How much charge puts NaF¹⁹⁺'s 3dδ level at −12.5?

An electron in ℝ³ has H = −½Δ − λ(11/r_A + 9/r_B) in atomic units, with A and B fixed 0.3 apart. 3dδ is the lowest level with axial angular momentum 2. We enclose the coupling λ at which its energy is −12.5.

Bounds are rounded outwards (lower ones down, upper ones up), and the denominator ⟨P·WP⟩ is rounded down. Gaps come from the printed bounds.

Put ξ = (r_A+r_B)/0.3, η = (r_B−r_A)/0.3 and ψ = (x+iy)²e^(−0.75ξ)P(ξ,η), with AB along z. Times 2r_Ar_B, the equation becomes LP = λWP, with W = 6ξ + 0.6η ≥ 5.4 and
LP = −(ξ²−1)(P_ξξ − 1.5P_ξ) − 6ξ(P_ξ − 0.75P) − (1−η²)(P_ηη − 0.5625P) + 6ηP_η.
L is symmetric for the weight [(ξ²−1)(1−η²)]²e^(−1.5ξ), under which ξ and η are independent, with ⟨ξ⟩ = 145/39, ⟨ξ²⟩ = 619/39, ⟨ξ³⟩ = 9023/117, ⟨ξ⁴⟩ = 148199/351, ⟨η²⟩ = 1/7, ⟨η⁴⟩ = 1/21, ⟨η⁶⟩ = 5/231 and ⟨η⁸⟩ = 5/429.

λ is the lowest eigenvalue of this problem, and Temple's bound needs a floor ρ under the second. The values of 1/λ are the eigenvalues of the attraction relative to −½Δ + 12.5. For one charge Z they are (1/5)Z times 1/3 (once), 1/4, 1/5, …, from hydrogen's levels at m = 2. By Weyl's inequality, the sum's second is at most A's second plus B's first. So 1/λ₂ ≤ (11/5)(1/4) + (9/5)(1/3), and ρ = 20/23 will do. Adding the two top ones already gives λ ≥ 3/4.

L acts as
L(1) = 0.5625 + 4.5ξ − 0.5625η²,
L(η) = 6.5625η + 4.5ξη − 0.5625η³,
L(ξ) = −1.5 − 5.4375ξ + 6ξ² − 0.5625ξη²,
L(η²) = −2 + 14.5625η² + 4.5ξη² − 0.5625η⁴,
so P = 57 + ξ + 5η + 3η² has LP = 24.5625 + 251.0625ξ + 32.8125η + 6ξ² + 22.5ξη + 11.625η² + 12.9375ξη² − 2.8125η³ − 1.6875η⁴ and WP = 342ξ + 34.2η + 6ξ² + 30.6ξη + 3η² + 18ξη² + 1.8η³.
Then ⟨P·LP⟩/⟨P·WP⟩ ≈ 65632.304/85110.366, the mean, is between 0.771143 and 0.771144, so λ ≤ 0.771144. The residual f = LP − 0.77WP is
24.5625 − 12.2775ξ + 6.4785η + 1.38ξ² − 1.062ξη + 9.315η² − 0.9225ξη² − 4.1985η³ − 1.6875η⁴.
Averaged over η, f² is about 672.012 − 642.601ξ + 225.418ξ² − 34.2496ξ³ + 1.90440ξ⁴, and its exact coefficients give ⟨f²⟩ ≤ 23.5. The variance is at most ⟨f²/W⟩/⟨P·WP⟩, and W ≥ 5.4 puts that under 23.5/(5.4×85110.366) ≤ 5.12×10⁻⁵. Temple's bound, mean − variance/(ρ − mean), is λ ≥ 0.771143 − 5.12×10⁻⁵/(20/23 − 0.771144) ≥ 0.77062.

Goerisch's device recovers what W ≥ 5.4 wastes: for any polynomial w, ⟨f²/W⟩ ≤ 2⟨fw⟩ − ⟨Ww²⟩ + ⟨(f−Ww)²⟩/5.4. From 4.36 at w = 0, the best w of degrees (0,1) in ξ and η gives 4.10 (λ ≥ 0.770653), (1,2) gives 3.44 (λ ≥ 0.770732), (1,4) gives 3.42 (λ ≥ 0.770734), (2,6) gives 1.81 (λ ≥ 0.770926) and (4,8) gives 1.29 (λ ≥ 0.770989).

At w = 0, dropping any term but the 57 from 57 + ξ + 5η + 3η² leaves [0.7682, 0.7714] without 5η, [0.7687, 0.7714] without ξ and [0.7698, 0.7712] without 3η².

Lehmann's method maximizes Temple's bound over all P of given degrees in ξ and η, still with ρ = 20/23. The small w has the same degrees as P, and the large w, which the gap refers to, one more in ξ and two more in η. Each row raises whichever degree turns out to help more.
degrees | λ ≥ (small w) | λ ≥ (large w) | λ ≤ | gap/λ | time
(0,0) | 0.7658 | 0.7695 | 0.7717 | 0.29% | 1 ms
(1,0) | 0.7678 | 0.7703 | 0.7714 | 0.14% | 2 ms
(1,1) | 0.77001 | 0.77076 | 0.77118 | 0.054% | 4 ms
(1,2) | 0.77077 | 0.77095 | 0.77115 | 0.026% | 8 ms
(2,2) | 0.771041 | 0.771080 | 0.771125 | 0.0058% | 20 ms
(3,2) | 0.771098 | 0.771109 | 0.771123 | 0.0018% | 30 ms
(4,2) | 0.7711135 | 0.7711177 | 0.7711223 | 0.00060% | 50 ms
(5,2) | 0.7711178 | 0.7711202 | 0.7711222 | 0.00026% | 70 ms

By scaling, charges 11 and 9 at the distance 0.3λ have the energy (−12.5)/λ². By the virial theorem, distance times energy falls as they part, so NaF¹⁹⁺ at 0.3 has 3dδ below (−12.5)/0.771123 ≤ −16.21.